The total spin of the ground state of a Heisenberg magnet on an open chain of six sites

Site i has spin sᵢ and spin vector Sᵢ (ħ = 1). How large can the total spin of a ground state be, and how much does a larger spin cost?
  (a) H = 5S₁·S₂ + 2S₂·S₃ + 5S₃·S₄ + 2S₄·S₅ + 5S₅·S₆, with all spins 1/2
  (b) H = 2S₁·S₂ + 2S₂·S₃ + S₃·S₄ + 2S₄·S₅ + 2S₅·S₆, with all spins 1/2
  (c) H = S₁·S₂ + S₂·S₃ + S₃·S₄ + S₄·S₅ + S₅·S₆, with all spins 1

Bounds are rounded outwards (lower ones down, upper ones up). Percentages come from the rounded numbers as printed.

(a) First take 5a − b, where a = (1,2)(3,4)(5,6), b = (1,2)(3,6)(4,5) are products of singlets (↑↓ − ↓↑)/√2. Between two of them, Sᵢ·Sⱼ is −3/4 or 3/4 times the overlap if their bonds link i to j in an odd or even number of steps, and otherwise 0. So
  ⟨a|H|a⟩ = (3/4)(−5 − 5 − 5) = −45/4
  ⟨a|b⟩ = −1/2, ⟨a|H|b⟩ = (−3/8)(−5 − 5 − 2 − 5) = 51/8
  ⟨b|H|b⟩ = (3/4)(−5 − 2) = −21/4
and ⟨H⟩ = [25·(−45/4) − 10·(51/8) − 21/4]/[25 − 10·(−1/2) + 1] = −1401/124 ≤ −11.2983.

If the spins of two groups of sites add up to p ≥ q, the scalar product of their spin vectors is at least −q(p + 1). Two groups of sites whose spins add up to p and q have, at total spin S, a scalar product of at least [S(S+1) − p(p+1) − q(q+1)]/2. When a block's field μ equals one of its allowed values of S, S(S+1)/2 − μS is least there. A multiplet of spin 1 or more has a member with Σᵢ Sᵢᶻ ≥ 1. On it, write H as the sum of the left sides in
  (11/3)[S₁·S₂ − (S₁ + S₂)ᶻ] ≥ (11/3)[(2 − 2·(3/4))/2 − 1] = −11/4
  (11/3)[S₃·S₄ − (S₃ + S₄)ᶻ] ≥ −11/4
  (11/3)[S₅·S₆ − (S₅ + S₆)ᶻ] ≥ −11/4
  (4/3)S₂·(S₁ + S₃) ≥ −(4/3)·(1/2)·2 = −4/3
  (2/3)S₃·(S₂ + S₄) ≥ −(2/3)·(1/2)·2 = −2/3
  (2/3)S₄·(S₃ + S₅) ≥ −2/3
  (4/3)S₅·(S₄ + S₆) ≥ −4/3
  (11/3)Σᵢ Sᵢᶻ ≥ 11/3
The shared terms add up: 11/3 + 4/3 = 5 for S₁·S₂, S₅·S₆; −11/3 + 11/3 = 0 for S₁ᶻ, S₂ᶻ, S₃ᶻ, S₄ᶻ, S₅ᶻ, S₆ᶻ; 11/3 + 2/3 + 2/3 = 5 for S₃·S₄; 4/3 + 2/3 = 2 for S₂·S₃; 2/3 + 4/3 = 2 for S₄·S₅. So its energy is at least −103/12 ≥ −8.5834.

Every ground state therefore has spin 0, and reaching spin 1 costs at least −103/12 + 1401/124 = 505/186 ≥ 2.7150. Numerically (uncertified) the two energies are −11.416 and −7.296, so that is 66% of the true cost.

(b) First take 3a + 2b − c, where a = (1,2)(3,4)(5,6), b = (1,6)(2,3)(4,5), c = (1,3)(2,5)(4,6). So
  ⟨a|H|a⟩ = (3/4)(−2 − 1 − 2) = −15/4
  ⟨a|b⟩ = 1/4, ⟨a|H|b⟩ = (3/16)(−2 − 2 − 1 − 2 − 2) = −27/16
  ⟨a|c⟩ = 1/4, ⟨a|H|c⟩ = (3/16)(−2 + 2 − 1 + 2 − 2) = −3/16
  ⟨b|H|b⟩ = (3/4)(−2 − 2) = −3
  ⟨b|c⟩ = 1/4, ⟨b|H|c⟩ = (3/16)(2 − 2 − 1 − 2 + 2) = −3/16
  ⟨c|H|c⟩ = (3/4)(0) = 0
and ⟨H⟩ = [9·(−15/4) + 12·(−27/16) − 6·(−3/16) + 4·(−3) − 4·(−3/16)]/[9 + 12·(1/4) − 6·(1/4) + 4 − 4·(1/4) + 1] = −513/116 ≤ −4.4224.

A multiplet of spin 1 or more has a member with Σᵢ Sᵢᶻ ≥ 1. On it, write H as the sum of the left sides in
  (1/3)[S₁·S₂ − (S₁ + S₂)ᶻ] ≥ (1/3)[(2 − 2·(3/4))/2 − 1] = −1/4
  (1/3)[S₃·S₄ − (S₃ + S₄)ᶻ] ≥ −1/4
  (1/3)[S₅·S₆ − (S₅ + S₆)ᶻ] ≥ −1/4
  (5/3)S₂·(S₁ + S₃) ≥ −(5/3)·(1/2)·2 = −5/3
  (1/3)S₃·(S₂ + S₄) ≥ −(1/3)·(1/2)·2 = −1/3
  (1/3)S₄·(S₃ + S₅) ≥ −1/3
  (5/3)S₅·(S₄ + S₆) ≥ −5/3
  (1/3)Σᵢ Sᵢᶻ ≥ 1/3
Here 1/3 + 5/3 = 2 for S₁·S₂, S₅·S₆, S₄·S₅; −1/3 + 1/3 = 0 for S₁ᶻ, S₂ᶻ, S₃ᶻ, S₄ᶻ, S₅ᶻ, S₆ᶻ; 1/3 + 1/3 + 1/3 = 1 for S₃·S₄; 5/3 + 1/3 = 2 for S₂·S₃. So its energy is at least −53/12 ≥ −4.4167.

Every ground state therefore has spin 0, and reaching spin 1 costs at least −53/12 + 513/116 = 1/174 ≥ 0.0057. Numerically the two energies are −4.425 and −3.934, so that is 1.2% of the true cost.

(c) First take the state with
  S₁ + S₃ (spin 2) and S₂ coupled to spin 1 up, with scalar product −3 and ⟨S₁ᶻ⟩ = ⟨S₃ᶻ⟩ = 3/4, ⟨S₂ᶻ⟩ = −1/2
  S₅ and S₄ + S₆ (spin 2) coupled to spin 1 down, with scalar product −3 and ⟨S₄ᶻ⟩ = ⟨S₆ᶻ⟩ = −3/4, ⟨S₅ᶻ⟩ = 1/2
In a group of sites at its largest spin p, Sᵢ acts as sᵢ/p times the group's spin, and an inner bond gives sᵢsⱼ. The moments follow from a rule: if spins p and q are coupled to total spin S with Sᶻ = S, the first has the mean z component [S(S+1) + p(p+1) − q(q+1)]/(2S + 2). A bond between separate factors of the state gives ⟨Sᵢᶻ⟩⟨Sⱼᶻ⟩. This gives ⟨H⟩ = −3/2 − 3/2 + (3/4)·(−3/4) − 3/2 − 3/2 = −105/16 = −6.5625.

A multiplet of spin 3 or more has a member with Σᵢ Sᵢᶻ ≥ 3. On it, write H as the sum of the left sides in
  (1/4)[S₁·S₂ − 2(S₁ + S₂)ᶻ] ≥ (1/4)[(6 − 2·2)/2 − 4] = −3/4
  (1/2)[S₃·S₄ − (S₃ + S₄)ᶻ] ≥ (1/2)[(2 − 2·2)/2 − 1] = −1
  (1/4)[S₅·S₆ − 2(S₅ + S₆)ᶻ] ≥ −3/4
  (3/4)[S₂·(S₁ + S₃) − 2(S₁ + S₂ + S₃)ᶻ] ≥ (3/4)[(6 − 2 − 6)/2 − 4] = −15/4
  (1/4)S₃·(S₂ + S₄) ≥ −(1/4)·1·3 = −3/4
  (1/4)S₄·(S₃ + S₅) ≥ −3/4
  (3/4)[S₅·(S₄ + S₆) − 2(S₄ + S₅ + S₆)ᶻ] ≥ −15/4
  2Σᵢ Sᵢᶻ ≥ 6
Here 1/4 + 3/4 = 1 for S₁·S₂, S₅·S₆, S₄·S₅; −(1/4)·2 − (3/4)·2 + 2 = 0 for S₁ᶻ, S₂ᶻ, S₅ᶻ, S₆ᶻ; 1/2 + 1/4 + 1/4 = 1 for S₃·S₄; −1/2 − (3/4)·2 + 2 = 0 for S₃ᶻ, S₄ᶻ; 3/4 + 1/4 = 1 for S₂·S₃. So its energy is at least −11/2 = −5.5.

Every ground state therefore has spin at most 2, and reaching spin 3 costs at least −11/2 + 105/16 = 17/16 = 1.0625. Numerically the two energies are −7.370 and −4.186, so that is 33% of the true cost.